A ±J spin glass on the trellis lattice, repeating every 18 sites

The infinite trellis lattice has sites (0,0), (0,1), repeated with periods (2,0) and (1,2), with metric R² = x² + 3y². Spins σ = ±1 have H = −Σ J σσ′, with bonds on the pairs at R² = 3 and those at 4. The couplings have periods (6,0) and (3,6). A cell's sites are a (0,0), b (2,0), c (4,0), d (0,1), e (2,1), f (4,1), g (1,2), h (3,2), i (5,2), j (1,3), k (3,3), l (5,3), m (2,4), n (4,4), o (6,4), p (2,5), q (4,5), r (6,5). Two letters name a bond, which may cross into the next cell. Unless listed, J = 1.

Sample 1: J = −1 on ac, be, cp, cr, ef, eg, hi, kl, mo, mp.
Sample 2: J = −1 on ac, ad, cf, df, dg, fh, gh, jk, jl, jm, ln.
Sample 3: J = −1 on bq, cf, cr, de, fi, gi, gj, hk, il, jo, km, lo, mo, pq.
Sample 4: J = −1 on ap, bc, bq, br, de, di, fh, kl, qr.

Bound each sample's ground-state energy per cell, E₀, over all configurations of the infinite lattice.

Per cell, E = −S + 2W, where S is the sum of the strengths |J|, and W is that sum over the broken (positive) terms. A loop with a negative product of J is frustrated: it must break a bond. If such loops are weighted so that those through each term add to at most its strength, their total weight is at most W. Those tried here repeat no letter, and loops must close in the infinite lattice.

Sample 1 has S = 45. Its shortest candidates have 3 terms (bcr, deg, efh, egh, fhi, jmo, kln), and the best weights give W ≥ 5. Breaking bc, eg, fh, jm, kl in every cell would pay for these, but gives abed no break. Allowing up to 4, 5 terms (18, 42 candidates) gives 7, 8.
The certificate puts weight 1/2 on bcr, deg, egh, efh, fhi, kln, abed, acfd, jkmo, jlom, mnqp, befcr, bcprq, hilnk, jmpro, klonm. So E₀ ≥ −45 + 2·8 = −29.
Setting σ = +1 only on c, e breaks bc, cf, de, eh, hi, kl, mo, mp, so W = 8 and E₀ = −29. The shortest loops proved 63% of W. A ground state can break terms with spare strength only at zero density, and here these are ab, ac, ap, aq, bq, cp, df, dg, di, fi, gh, gi, gj, hk, il, jk, jl, no, nq, or, pq, qr.

Sample 2 has S = 45. Its shortest candidates have 3 terms (acp, deg, dfi, dgi, efh, egh, fhi, jlo, jmo, kln, lno), and the best weights give W ≥ 6. Breaking ac, dg, eh, fi, jo, ln in every cell would pay for these, but gives abed no break. Allowing up to 4, 5 terms (18, 40 candidates) gives 15/2, 8.
The certificate puts weight 1 on kln; 1/2 on dgi, deg, dfi, egh, efh, fhi, jmo, jlo, abed, acpq, acrp, bcfe, gilj, adfcp. So E₀ ≥ −45 + 2·8 = −29.
Setting σ = +1 only on f, g, j breaks ac, ad, ef, eg, fi, gi, jo, ln, so W = 8 and E₀ = −29. The shortest loops proved 75% of W. Strength is spare on ab, aq, bc, bq, br, cr, gh, gj, hi, hk, il, jk, jm, km, lo, mn, mo, mp, no, nq, or, pq, pr, qr.

Sample 3 has S = 45. Its shortest candidates have 3 terms (abq, apq, bcr, bqr, cpr, deg, dfi, dgi, fhi, jkm, kmn, lno), and the best weights give W ≥ 7. Breaking aq, cr, dg, fi, km, ln, qr in every cell would pay for these, but gives abed no break. Allowing up to 4, 5 terms (26, 44 candidates) gives 19/2, 10.
The certificate puts weight 1 on fhi; 1/2 on apq, abq, bqr, bcr, cpr, dgi, deg, jkm, kmn, abed, acfd, bcfe, gilj, jlno, klon, mnqp, morp, lnqro. So E₀ ≥ −45 + 2·10 = −25.
Setting σ = +1 only on j, k, l, m, n, q breaks aq, cf, cr, de, fi, gi, km, mp, no, qr, so W = 10 and E₀ = −25. The shortest loops proved 70% of W. Strength is spare on ac, ap, cp, df, di, ef, eg, eh, gh, gj, hk, il, jk, jm, jo, kl, mo.

Sample 4 has S = 45. Its shortest candidates have 3 terms (abq, acp, apq, bqr, deg, dfi, dgi, efh, fhi, kln), and the best weights give W ≥ 6. Breaking ap, bq, dg, ef, fi, kl in every cell would pay for these, but gives abed no break. Allowing up to 4 terms (20 candidates) gives 7.
The certificate puts weight 1 on abq, acp, deg, dfi, efh, kln, norq. So E₀ ≥ −45 + 2·7 = −31.
Setting σ = +1 only on a, c, d, f, and reversing all spins with each step of (3,6), breaks ab, ap, dg, ef, fi, kl, qr, so W = 7 and E₀ = −31. The shortest loops proved 86% of W. Strength is spare on ad, bc, be, br, cf, cr, gh, gi, gj, hi, hk, il, jk, jl, jm, jo, km, lo, mn, mo, mp, pq, pr.

All this took 0.3 s, with the cell's loops already listed.